Bounds on the charge gap of an acyclic C₁₁H₁₃ radical in the Hubbard model

The molecule is C₁₁H₁₃, with the SMILES [CH2]C=C(C(=C)C=C)C(=C)C=C. Its 11 carbons, numbered in that order, have one π orbital each, and the 10 bonds are 1–2–3–4–5, 6–7, 8–9, 10–11, 3–8, 4–6 and 8–10. The Hamiltonian is H = −t Σ hᵢⱼ + U Σ nᵢ↑nᵢ↓, where hᵢⱼ = Σσ (c†ᵢσ cⱼσ + h.c.) hops along a bond. Here t = 1 and U = 2, so energies are in units of t.

E(N) is the lowest energy of this finite lattice model with N π electrons and any spin. We bound Δ = E(12) + E(10) − 2E(11), the model's ionization energy less its electron affinity.

Bounds are rounded outwards (lower ones down, upper ones up). Differences and percentages come from the printed numbers.

The Hückel levels are ±2.2216, ±1.6180, ±1.2399, ±0.7261, ±0.6180 and 0, so 11 free electrons leave an open shell, with one in the orbital at 0. Atom by atom, the frontier orbital is (0.50, 0, −0.50, 0, 0.50, 0, 0, 0, 0.50, 0, 0) at 0. The graph is bipartite, so particle–hole symmetry gives E(12) = E(10) + 2.

energy | N = 10 | N = 11 | N = 12 | second difference
free electrons | −12.8472 | −12.8472 | −12.8472 | 0.0000
least interaction energy | 0 | 0 | 2 | 2
best determinant found (upper bounds) | −8.289 | −7.677 | −6.289 | 0.776
Lanczos vector (upper bounds) | −9.171 | −8.463 | −7.171 | 0.584

The Lanczos vectors have spins 0, 1/2 and 0. To prove Δ > 0, lower bounds on E(10) and E(12) must add up to more than 2×(−8.463) = −16.926. For each N we minimize ⟨H⟩ over moments for which ⟨A†B⟩ is a positive semidefinite matrix and ⟨A†(Σnᵢ − N)⟩ = 0, averaging over the symmetry (4↔8, 5↔9, 6↔10, 7↔11), and verify the dual solution in interval arithmetic. For N = 11 every multiplet has a member with total Sᶻ = ½, so that is fixed too. Rung 0 draws A and B from 1, cᵢσ, nᵢ, nᵢ↑nᵢ↓, cᵢ↑cᵢ↓ and the spins Sᵢ, and each later rung adds a family, all together with adjoints, spin-rotated images and i ↔ j.

rung | added | most moments | seconds | E(10) ≥ | E(11) ≥ | E(12) ≥ | Δ ≥ | Δ ≤
0 | – | 258 | 0.4 | −12.848 | −12.848 | −10.848 | −6.770 | 9.354
1 | nᵢ↓cᵢ↑ on the 11 atoms | 347 | 0.6 | −9.669 | −8.870 | −7.669 | −0.412 | 1.398
2 | Sᶻᵢcⱼ↑ + S⁻ᵢcⱼ↓ on the 10 bonds | 634 | 2.1 | −9.372 | −8.617 | −7.372 | 0.182 | 0.892
3 | Sᶻᵢcₖ↑ + S⁻ᵢcₖ↓ on the 12 pairs i, k two bonds apart | 1199 | 6.6 | −9.287 | −8.550 | −7.287 | 0.352 | 0.758
4 | c†ⱼ↓cᵢ↑cᵢ↓ on the 10 bonds | 1782 | 18 | −9.274 | −8.544 | −7.274 | 0.378 | 0.746
5 | nᵢcⱼ↑ on the 10 bonds | 2483 | 51 | −9.227 | −8.510 | −7.227 | 0.472 | 0.678
6 | c†ᵢσ cⱼσ′ and cᵢσ cⱼσ′ on the 10 bonds | 2789 | 59 | −9.227 | −8.508 | −7.227 | 0.472 | 0.674

Rung 2 is the first to prove Δ > 0. By the last, 11 electrons are favoured over both 10 and 12 for every chemical potential between −8.463 + 9.227 = 0.764 and −7.227 + 8.463 = 1.236. Rung 3 shows that the determinants' 0.776 is too high. The last brackets on the three energies are 0.056, 0.045 and 0.056 wide, which makes that on Δ 0.202 wide, or 35% of the trial states' |Δ|.

Rung 6 gives these bounds when it is told less about the sector.

rung 6 with | E(10) ≥ | E(11) ≥ | E(12) ≥ | Δ ≥ | Δ ≤
no condition on Sᶻ | −9.227 | −8.550 | −7.227 | 0.472 | 0.758
only ⟨Σnᵢ⟩ = N | −9.227 | −8.550 | −7.227 | 0.472 | 0.758

These are some of the last rung's uncertified moments, with the symmetry-averaged trial states' in brackets.

moment | N = 10 | N = 11 | N = 12
⟨n₁⟩ | 0.857 (0.838) | 1.000 (1.000) | 1.143 (1.162)
⟨n₂⟩ | 0.927 (0.926) | 1.000 (1.000) | 1.073 (1.074)
⟨n₃⟩ | 0.796 (0.771) | 1.000 (1.000) | 1.204 (1.229)
⟨n₄⟩ | 0.919 (0.928) | 1.000 (1.000) | 1.081 (1.071)
⟨n₅⟩ | 0.853 (0.844) | 1.000 (1.000) | 1.147 (1.156)
⟨n₆⟩ | 0.979 (0.990) | 1.000 (1.000) | 1.021 (1.010)
⟨n₇⟩ | 0.958 (0.971) | 1.000 (1.000) | 1.042 (1.029)
Σ⟨nᵢ↑nᵢ↓⟩ | 1.355 (1.403) | 1.681 (1.717) | 2.355 (2.403)

For other values of U rung 5 gives:

U | E(10) | E(11) | E(12) | Δ ≥ | trial Δ | Δ ≤
1 | [−10.796, −10.780] | [−10.425, −10.410] | [−9.796, −9.780] | 0.228 | 0.260 | 0.290
4 | [−7.167, −7.019] | [−5.910, −5.806] | [−3.167, −3.019] | 1.278 | 1.574 | 1.782
8 | [−5.229, −5.005] | [−3.417, −3.329] | [2.771, 2.995] | 4.200 | 4.648 | 4.824
16 | [−3.851, −3.680] | [−1.774, −1.735] | [12.149, 12.320] | 11.768 | 12.110 | 12.188